Proving the ground-state spin of a five-site cluster with seven bonds as the repulsion varies

The five sites have one orbital each, and the seven bonds are 1–2–3–4–5, 2–4, 2–5 and 3–5. The Hamiltonian is H = −t Σ hᵢⱼ + U Σ nᵢ↑nᵢ↓ + V Σ (nᵢ − 1)(nⱼ − 1), where hᵢⱼ = Σσ (c†ᵢσ cⱼσ + h.c.) hops along a bond. Here t = −1 and V = 2 on the bonds, so energies are in units of |t|.

E(S) is the finite model's lowest energy with four electrons and total spin S. Which spin is lowest at each point of 1 ≤ U ≤ 4?

Lower bounds are rounded down, intervals where the spin is proved are rounded inwards, and those that contain a crossing outwards. Percentages come from the printed intervals.

The one-electron levels are −1.514, −1 (twice), 0.428 and 3.086, so four free electrons leave an open shell, with two in the two orbitals at −1. Values on a grid prove nothing in between, but each E is a minimum of functions linear in U, and so is concave. It therefore lies above the chord through any two lower bounds, between their points, and below the straight line ⟨H(U)⟩ of any one trial state, whose slope is that state's number of doubly occupied sites. The lower bounds below come from verified Cholesky factorizations (the numbers of multiplets are 50 for S = 0 and 45 for S = 1; 0.06 s in all), and the lines from the lowest state at each point, rounded upwards.

U | E(0) ≥ | line above E(0) | E(1) ≥ | line above E(1) | other spins ≥
1 | −7.3791 | −8.8706 + 1.4917U | −6.6946 | −7.483 + 0.7886U | −3.0862
2 | −5.9419 | −8.1704 + 1.1143U | −5.9419 | −7.3664 + 0.7123U | −3.0862
2.5 | −5.4470 | −7.7789 + 0.9329U | −5.5977 | −7.2567 + 0.6637U | −3.0862
4 | −4.3227 | −6.5943 + 0.568U | −4.7339 | −6.6564 + 0.4807U | −3.0862

The lines above E(1) from U = 2.5 and 4 meet at U ≈ 3.28033, at a height of −5.0795. The nearest rival chord, under E(0), is at −4.8621 there and clears both ends too, so S = 1 on that whole interval. Between U = 1 and 2, the chord under E(1) minus the line −8.8706 + 1.4917U above E(0) goes from 0.6843 to −0.0547, which gives S = 0 from 1 up to 1.925. Between U = 2.5 and 2, the chord under E(0) minus the line −7.2567 + 0.6637U above E(1) goes from 0.15045 to −0.0126, which gives S = 1 from 2.5 down to 2.039. The points were chosen one at a time, each near the middle of a long stretch that was still open. Using every interval's chords and the lines from its two ends, they decide this much:

point added | proved | share of the range left open
1 and 4 | S = 0 on (1, 1.81); S = 1 on (3.24, 4) | 48%
2.5 | S = 0 on (1, 1.89); S = 1 on (2.26, 4) | 12%
2 | S = 0 on (1, 1.9997); S = 1 on (2.0004, 4) | 0.023%

The singlet and the triplet cross somewhere in 1.9997 ≤ U ≤ 2.0004. At U = 2 their lines' slopes are 1.1143 and 0.7123, so raising U favours the triplet.